From density inequalities to an energy bound: Kr¹⁷⁺

Kr¹⁷⁺ (potassium-like krypton) has 19 electrons and a fixed nucleus, with H = Σᵢ(−½∇ᵢ² − 36/rᵢ) + W (continuum, nonrelativistic, atomic units), where W sums 1/rᵢⱼ over 171 pairs. A state with density ρ has kinetic energy T ≥ K∫ρ^(5/3) with K = 2.235 (Lieb–Thirring, with Frank, Hundertmark, Jex and Nam's constant), and ⟨W⟩ ≥ D(ρ) − C∫ρ^(4/3) with C = 1.68 (Lieb–Oxford), where D is the Hartree energy. Use them to bound Kr¹⁷⁺'s lowest energy E.

Bounds are rounded outwards (lower ones down, upper ones up). Gaps and percentages come from the printed numbers.

The Hartree–Fock determinant [Ar] 3d ²D gives E ≤ −2600. It has T = 2601 against K∫ρ^(5/3) = 1887, and a repulsion 75 below its Hartree energy against the allowance C∫ρ^(4/3) = 158 (ρ spherically averaged). So Lieb–Thirring gives away 714, or 27% of T, and Lieb–Oxford 83.

Without W, Lieb–Thirring gives E ≥ −1.471 × 36² × 19^(1/3) ≥ −5088, where the exact shells give −36²(2/2 + 8/8 + 9/18) ≥ −3240. To keep W, use D(ρ) ≥ ∫Vρ − D(σ), which drops D(ρ − σ) ≥ 0. Here σ is a sum of Gaussians of charges q and radii a, with the potential V = Σq erf(r/a)/r. Then E ≥ 19μ − D(σ) + ∫min[Kρ^(5/3) − Cρ^(4/3) − (36/r − V + μ)ρ], minimized over ρ at each point. With (q, a) = (0.24, 0.0058), (1.4, 0.027), (5.1, 0.085), (12.2, 0.23) and μ = −31, E ≥ −4299. That is still 1059 below the bare shells.

Instead, apply Lieb–Thirring only to a share ε of T, just to tame the concave term, and keep the rest exact. As f(ρ) = εKρ^(5/3) − Cρ^(4/3) ≥ −C²ρ/(4εK), that costs about εT + 19C²/(4εK) = 2601ε + 6.00/ε, which suggests ε ≈ 0.048. The full bound is best at ε = 0.046, which leaves 19 electrons in h = −0.477∇² − 36/r + V − C²/(0.184K), a shift of about 6.86. Then (q, a) = (1.4, 0.025), (6.7, 0.11), (10.9, 0.38) gives D(σ) ≤ 666.17 (the unrounded sum of self-energies near 31.3, 163, 125 and cross terms near 93.8, 45.2, 208) and, per electron, the lower bounds 1s² −551.14, 2s² −95.30, 2p⁶ −88.43, 3s² −34.40, 3p⁶ −32.11, 3d −28.43, so E ≥ −2113.35 − 666.17 ≥ −2780.

A better line under f is a tangent to its convex envelope g, taken at the local value of σ: f(ρ) ≥ g(σ) + g′(σ)(ρ − σ). For ε = 0.063, g = f above ρ = (C/(2εK))³ = 212, where the determinant has about 5.7 electrons. Now h = −0.4685∇² − 36/r + V + g′(σ), with (q, a) = (0.2, 0.013), (1.3, 0.03), (6.6, 0.11), (11, 0.38). The tables give its terms at a few radii (adding V's parts as rounded), and then its filled levels beside the unscreened ones.

r | σ | V | g′(σ)
0.02 | 7970 | 10 + 43 + 67 + 33 = 153 | 48.9
0.05 | 1300 | 4 + 26 + 63 + 32 = 125 | 3.51
0.1 | 423 | 2.0 + 13.0 + 52.9 + 31.9 = 99.8 | −3.59
0.2 | 59.9 | 1.0 + 6.5 + 32.7 + 29.9 = 70.1 | −5.01
0.5 | 6.37 | 0.4 + 2.6 + 13.2 + 20.6 = 36.8 | −5.01
1 | 0.0354 | 0.2 + 1.3 + 6.6 + 11.0 = 19.1 | −5.01

subshell | electrons | −36²/(1.874n²) | determinant's orbital energy | level ≥
1s | 2 | −692 | −543 | −529.97
2s | 2 | −173 | −92.5 | −92.92
2p | 6 | −173 | −85.7 | −87.16
3s | 2 | −76.8 | −29.7 | −32.54
3p | 6 | −76.8 | −27.1 | −30.47
3d | 1 | −76.8 | −23.6 | −26.96

With D(σ) ≤ 671.99 (the unrounded sum of self-energies near 1.23, 22.5, 158, 127 and cross terms near 8.97, 13.4, 6.53, 84.9, 42.3, 207) and ∫[σg′(σ) − g(σ)] ≤ 39.86, E ≥ −2043.60 − 671.99 − 39.86 ≥ −2756. Other shares, with σ refitted, give:

ε | constant shift: E ≥ | tangent: E ≥ | gain
0.02 | −2879 | −2879 | none
0.03 | −2806 | −2802 | 4
0.1 | −2869 | −2769 | 100
0.3 | −3631 | −2934 | 697

Evaluating each step in the determinant splits the gap (uncertified):

step | constant, ε = 0.046 | tangent, ε = 0.063
Lieb–Oxford | 83.0 | 83.0
Lieb–Thirring on εT | 32.8 | 45.0
replacing f by a line | 59.0 | 23.4
D(ρ − σ) | 0.5 | 0.5
the rest (orbital relaxation, mesh and rounding) | 4.7 | 4.1

The pointwise, constant and tangent bounds miss the determinant by 65%, 6.9% and 6.0% of its energy. In the last, Lieb–Oxford causes 53% of the gap. The bound −2756 closes 76% of the bare shells' gap. Onsager's smearing, which needs no share of T, gives the best bound, E ≥ −2668. The pointwise, constant and tangent bounds took 0.5, 0.9 and 5 seconds, but the constant one started from the σ of Onsager's bound, which took 2.